Two-dimensional He⁺ in a harmonic wire, odd in x and z: bounding the mean square distance from the axis from both sides by a moment bootstrap

An electron moves in the xz plane at distance r from a charge 2 fixed at the origin, and at distance ρ from the z axis. A harmonic trap centred on the origin has frequency 0 along z and 0.2 across. E is the lowest level that is odd in x and z. In atomic units
  H = −∇²/2 + V, with V = ρ²/50 − 2/r.
Take it as known from a trial state that E ≤ −0.208114. The trial state's other means are not bounds, however. The task is to bound the mean square distance from the axis in the exact state, without a basis set.

The configurations are 0 ≤ ρ ≤ r. The lowest state is unique and has no nodes beyond those that its symmetry forces, so it is χ times a function of r and ρ², where χ = xz. As ∇²χ = 0, ∇²(χf) = χΔf, where Δf = ∇²f + 2∇χ·∇f/χ. Then, off the axis,
  |∇r|² = 1, |∇ρ|² = 1, ∇r·∇ρ = ρ/r, Δr = 5/r, Δρ = 2/ρ.
The quantity to bound is the mean of O = ρ². In the trial state, which comes from a large variational calculation, this mean is about 4.429 (computed).

Let ψ be the lowest state, ⟨X⟩ the mean of X with weight |ψ|², and g = ∇ ln(ψ/χ). For any function f, ⟨f(H − E)⟩ = 0, which after integrating by parts reads
  ⟨f|g|²/2 + f(V − E) − Δf/4⟩ = 0.
For any vector field Y, integrating by parts gives
  ⟨Y·g + div Y/2⟩ = 0,
where div includes the weight |χ|², so that div(h∇v) = ∇h·∇v + hΔv. Here Y and ∇f must stay bounded near the charges, have no jumps, and grow at most like a power, so that no boundary term is left. The bootstrap keeps a few of these identities, forgets that they come from a wave function, and allows any probability distribution of the configuration and of g that satisfies them. The bound is the most extreme mean of any allowed distribution. An identity that this distribution already satisfies can't improve it alone. One that it violates may not either, if other distributions tie with it. To prove a bound, add the identities with multipliers, so that f and Y become sums, and κ multiplies the virial theorem, ⟨|g|²/2 − V′/2⟩ = 0, where V′ is the derivative of V with respect to a dilation, which multiplies each term by its degree in length. Completing the square in g gives
  ⟨f(V − E) − κV′/2 − Δf/4 + div Y/2 − |Y|²/(2(f + κ))⟩ ≤ 0, provided that f ≥ 0 and f + κ ≥ 0.
As f ≥ 0, this stays true with E raised to −0.208114. Call the function in these brackets U. Then if O + U ≥ C everywhere, ⟨O⟩ ≥ C, and if O − U ≤ C everywhere, ⟨O⟩ ≤ C. “Proved” means that this was verified rigorously for all configurations by Bernstein subdivision. Proved bounds are rounded outwards. Limits are for ε → 0⁺, and a vanishing probability can still add to a mean that is large there. The distributions are rounded, so they meet even the kept identities only to within about 3% of their terms.

Each round scans a list of 17 simple identities for single additions, taking each f with its matching Y. It also looks for groups, by adding all the identities up to some degree and, if they gain, dropping the least useful in turn. It sets aside additions that gain too little, are numerically doubtful, or would bring more than 6 new identities or 14 in all. Of the rest it keeps the one with the largest estimate of ln(old gap/new gap)/(n + 1), even if another has a better bound. Here n is the number of identities added, and the gap is to the trial state's mean of O. Any other additions shown are picked afterwards, and only if their bounds are worse and don't nearly tie. The tests on the distributions also come afterwards, and play no part in the choice.

First the lower bound. Start with (1) and (2):
  (1) f = 1: ⟨|g|²⟩/2 + ⟨ρ²⟩/50 − 2⟨1/r⟩ − E = 0.
  (2) Y = ∇r: ⟨∇r·g⟩ + 5⟨1/r⟩/2 = 0.
These alone give nothing beyond the range of O itself (computed).

Round 1. Some of the candidate identities:
  (3) The virial theorem, from ⟨[H, G]⟩ = 0 for the generator G of dilations: ⟨|g|²⟩/2 − ⟨1/r⟩ − ⟨ρ²⟩/50 = 0.
  (4) Y = ρ∇ρ: ⟨ρ∇ρ·g⟩ + 3/2 = 0.
  (5) f = r: ⟨r|g|²⟩/2 − 5⟨1/r⟩/4 − 2 + ⟨rρ²⟩/50 − E⟨r⟩ = 0.
  (6) Y = r∇r: ⟨r∇r·g⟩ + 3 = 0.
Adding identities to those kept so far would give (computed):
  (3): no gain (meaning under about 1% of what is left to gain)
  (3) and (4): ⟨O⟩ ≥ 3.0
  (5) and (6): no gain
  (4): ⟨O⟩ ≥ 2.0
Keep (3) and (4). With f = 0.5, Y = 5∇r + 2.7ρ∇ρ and κ = 10, ⟨O⟩ ≥ 2.96 is proved.
The allowed distribution with the smallest ⟨O⟩ is about this one (computed), which no wave function has:
  probability 0.71 at r = 2.05, ρ = 2.05 (perpendicular to the axis), with g = −0.476∇r − 0.527∇ρ
  probability 0.29 at r = 1/ε, ρ = 0 (far away, along the axis), with g = −0.476∇r

Round 2. Some of the candidate identities, tested on this distribution with E = −0.208114:
  (7) f = ρ²: ⟨ρ²|g|²⟩/2 − 3/2 − 2⟨ρ²/r⟩ + ⟨ρ⁴⟩/50 − E⟨ρ²⟩ = 0.
    Here the left side is 1.50 − 1.50 − 2.91 + 0.25 + 0.62 ≈ −2.04.
  (8) Y = ρ²∇r: ⟨ρ²∇r·g⟩ + 7⟨ρ²/r⟩/2 = 0.
    Here the left side is −2.99 + 5.09 ≈ 2.10.
  (5) as above.
    Here the left side tends to +∞.
  (6) as above.
    Here the left side tends to −∞.
  (9) f = rρ²: ⟨rρ²|g|²⟩/2 − 3⟨r⟩/2 − 9⟨ρ²/r⟩/4 − 2⟨ρ²⟩ + ⟨rρ⁴⟩/50 − E⟨rρ²⟩ = 0.
    Here the left side tends to −∞.
  (10) Y = rρ²∇r: ⟨rρ²∇r·g⟩ + 4⟨ρ²⟩ = 0.
    Here the left side is −6.1 + 11.9 ≈ 5.8.
  (11) f = r²: ⟨r²|g|²⟩/2 − 3 − 2⟨r⟩ + ⟨r²ρ²⟩/50 − E⟨r²⟩ = 0.
    Here the left side tends to +∞.
  (12) Y = r²∇r: ⟨r²∇r·g⟩ + 7⟨r⟩/2 = 0.
    Here the left side tends to −∞.
Adding identities to those kept so far would give (computed):
  (7) and (8): ⟨O⟩ ≥ 3.73
  (5) and (6): ⟨O⟩ ≥ 3.07
  (9) and (10): no gain
  (11) and (12): ⟨O⟩ ≥ 3.08
Keep (7) and (8). Leaving one of them out would give, for example (computed):
  (7) alone: no gain
With f = 27.87 + 1.2ρ², Y = (27.9 + 2ρ²)∇r + 6ρ∇ρ and κ = 14, ⟨O⟩ ≥ 3.7 is proved.
The allowed distribution with the smallest ⟨O⟩ is about this one (computed), which no wave function has:
  probability 0.57 at r = 1/ε, ρ = 0 (far away, along the axis), with g = −0.666∇r
  probability 0.43 at r = 2.93, ρ = 2.93 (perpendicular to the axis), with g = −0.864∇r − 0.337∇ρ
  probability 0.21ε at r = ε, ρ = 0 (at the origin, along the axis), with g = −0.666∇r

Round 3. Some of the candidate identities, tested on this distribution with E = −0.208114:
  (5) as above.
    Here the left side tends to +∞.
  (6) as above.
    Here the left side tends to −∞.
  (9) as above.
    Here the left side tends to −∞.
  (10) as above.
    Here the left side is −13.0 + 14.8 ≈ 1.8.
  (11) as above.
    Here the left side tends to +∞.
  (12) as above.
    Here the left side tends to −∞.
  (13) Y = ρ³∇ρ: ⟨ρ³∇ρ·g⟩ + 5⟨ρ²⟩/2 = 0.
    Here the left side is −13.0 + 9.2 ≈ −3.8.
Adding identities to those kept so far would give (computed):
  (5) and (6): no gain
  (9) and (10): no gain
  (11) and (12): no gain
  (13): ⟨O⟩ ≥ 4.06
Keep (13). With f = 52.37 + 0.55ρ², Y = (47.1 + 1.9ρ²)∇r + (7.3ρ − 0.11ρ³)∇ρ and κ = 13, ⟨O⟩ ≥ 4.05 is proved.

Round 4. Some of the candidate identities:
  (14) Y = rρ∇ρ: ⟨rρ∇ρ·g⟩ + 3⟨r⟩/2 + ⟨ρ²/r⟩/2 = 0.
Adding identities to those kept so far would give (computed):
  (5), (6), (11), (12) and (14): ⟨O⟩ ≥ 4.42
  (5) and (6): ⟨O⟩ ≥ 4.08
  (11) and (12): ⟨O⟩ ≥ 4.09
Keep (5), (6), (11), (12) and (14). Leaving one of them out would give, for example (computed):
  (5), (6), (11) and (14) alone: ⟨O⟩ ≥ 4.41
  (5), (6), (11) and (12) alone: ⟨O⟩ ≥ 4.17
With f = 207.245 + 18.68r + 0.18r² + 0.072ρ², Y = (186.244 + 21.1r + 0.08r² + 0.86ρ²)∇r + (6.426ρ + 4.8rρ − 0.05ρ³)∇ρ and κ = 27.7, ⟨O⟩ ≥ 4.4169 is proved.

Now the upper bound. Start with (1) and (2).
With f = 50 and Y = 40∇r, ⟨O⟩ ≤ 5.6 is proved.
The allowed distribution with the largest ⟨O⟩ is about this one (computed), which no wave function has:
  probability 0.72 at r = 4, ρ = 2 (at 30° to the axis), with g = −0.8∇r
  probability 0.28 at r = 2, ρ = 0 (along the axis), with g = −0.8∇r
  probability 2.7ε² at r = 1/ε, ρ = 1/ε (far away, perpendicular to the axis), with g = −0.8∇r

Round 1. Some of the candidate identities, tested on this distribution with E = −0.208114:
  (3) as above.
    Here the left side is 0.320 − 0.320 − 0.112 ≈ −0.112.
  (5) as above.
    Here the left side tends to +∞.
  (6) as above.
    Here the left side is −2.75 + 3.00 ≈ 0.25.
Adding identities to those kept so far would give (computed):
  (3): ⟨O⟩ ≤ 4.69
  (5) and (6): no gain
Keep (3). With f = 38, Y = 25.6∇r and κ = −12, ⟨O⟩ ≤ 4.7 is proved.
The allowed distribution with the largest ⟨O⟩ is about this one (computed), which no wave function has:
  probability 0.58 at r = 2, ρ = 0 (along the axis), with g = −0.985∇r
  probability 0.42 at r = 4, ρ = 2 (at 30° to the axis), with g = −0.985∇r
  probability 3ε² at r = 1/ε, ρ = 1/ε (far away, perpendicular to the axis), with g = −0.985∇r

Round 2. Some of the candidate identities, tested on this distribution with E = −0.208114:
  (4) as above.
    Here the left side is −0.41 + 1.50 ≈ 1.09.
  (5) as above.
    Here the left side tends to +∞.
  (6) as above.
    Here the left side is −2.80 + 3.00 ≈ 0.20.
  (14) as above.
    Here the left side is −4.61 + 4.26 + 0.21 ≈ −0.14.
  (11) as above.
    Here the left side tends to +∞.
  (12) as above.
    Here the left side is −11.9 + 9.9 ≈ −2.0.
  (7) as above.
    Here the left side tends to +∞.
  (8) as above.
    Here the left side is −4.61 + 1.47 ≈ −3.14.
Adding identities to those kept so far would give (computed):
  (4), (5), (6), (11), (12) and (14): ⟨O⟩ ≤ 4.506
  (7) and (8): no gain
  (11) and (12): no gain
  (4): no gain
  (5) and (6): no gain
Keep (4), (5), (6), (11), (12) and (14). Leaving one of them out would give, for example (computed):
  (4), (5), (6), (11) and (14) alone: ⟨O⟩ ≤ 4.573
  (4), (5), (6), (11) and (12) alone: ⟨O⟩ ≤ 4.616
With f = 166.904 + 8.4r + 0.32r², Y = (136.18 + 10.9r + 0.2r²)∇r + (1.675ρ + 3rρ)∇ρ and κ = −4, ⟨O⟩ ≤ 4.509 is proved.
The allowed distribution with the largest ⟨O⟩ is about this one (computed), which no wave function has:
  probability 0.34 at r = 4, ρ = 0 (along the axis), with g = −0.908∇r
  probability 0.33 at r = 2.25, ρ = 2.25 (perpendicular to the axis), with g = −0.882∇r − 0.1∇ρ
  probability 0.2 at r = 1.53, ρ = 0 (along the axis), with g = −0.869∇r
  probability 0.13 at r = 4.7, ρ = 4.7 (perpendicular to the axis), with g = −0.916∇r − 0.354∇ρ

Round 3. Some of the candidate identities, tested on this distribution with E = −0.208114:
  (7) as above.
    Here the left side is 3.12 − 1.50 − 2.71 + 1.44 + 0.95 ≈ 1.30.
  (13) as above.
    Here the left side is −20.8 + 11.4 ≈ −9.4.
  (8) as above.
    Here the left side is −5.29 + 4.74 ≈ −0.55.
  (15) f = r³: ⟨r³|g|²⟩/2 − 21⟨r⟩/4 − 2⟨r²⟩ + ⟨r³ρ²⟩/50 − E⟨r³⟩ = 0.
    Here the left side is 21.9 − 15.9 − 20.9 + 6.3 + 8.3 ≈ −0.3.
  (16) Y = r³∇r: ⟨r³∇r·g⟩ + 4⟨r²⟩ = 0.
    Here the left side is −41.2 + 41.8 ≈ 0.6.
  (17) Y = r²ρ∇ρ: ⟨r²ρ∇ρ·g⟩ + 3⟨r²⟩/2 + ⟨ρ²⟩ = 0.
    Here the left side is −20.8 + 15.7 + 4.5 ≈ −0.6.
Adding identities to those kept so far would give (computed):
  (15) and (16): no gain
  (7), (8) and (13): ⟨O⟩ ≤ 4.479
  (17): ⟨O⟩ ≤ 4.505
Keep (7), (8) and (13). Leaving one of them out would give, for example (computed):
  (7) and (13) alone: no gain
  (7) and (8) alone: ⟨O⟩ ≤ 4.497
With f = 268.996 + 12.2r + 0.16r² + 0.19ρ², Y = (221.1 + 14.57r + 0.08r² + 1.5ρ²)∇r + (8ρ + 3.6rρ − 0.07ρ³)∇ρ and κ = −0.5, ⟨O⟩ ≤ 4.479 is proved.
One more round was tried, but did not end in a better proved bound.

Together, 4.4169 ≤ ⟨O⟩ ≤ 4.479.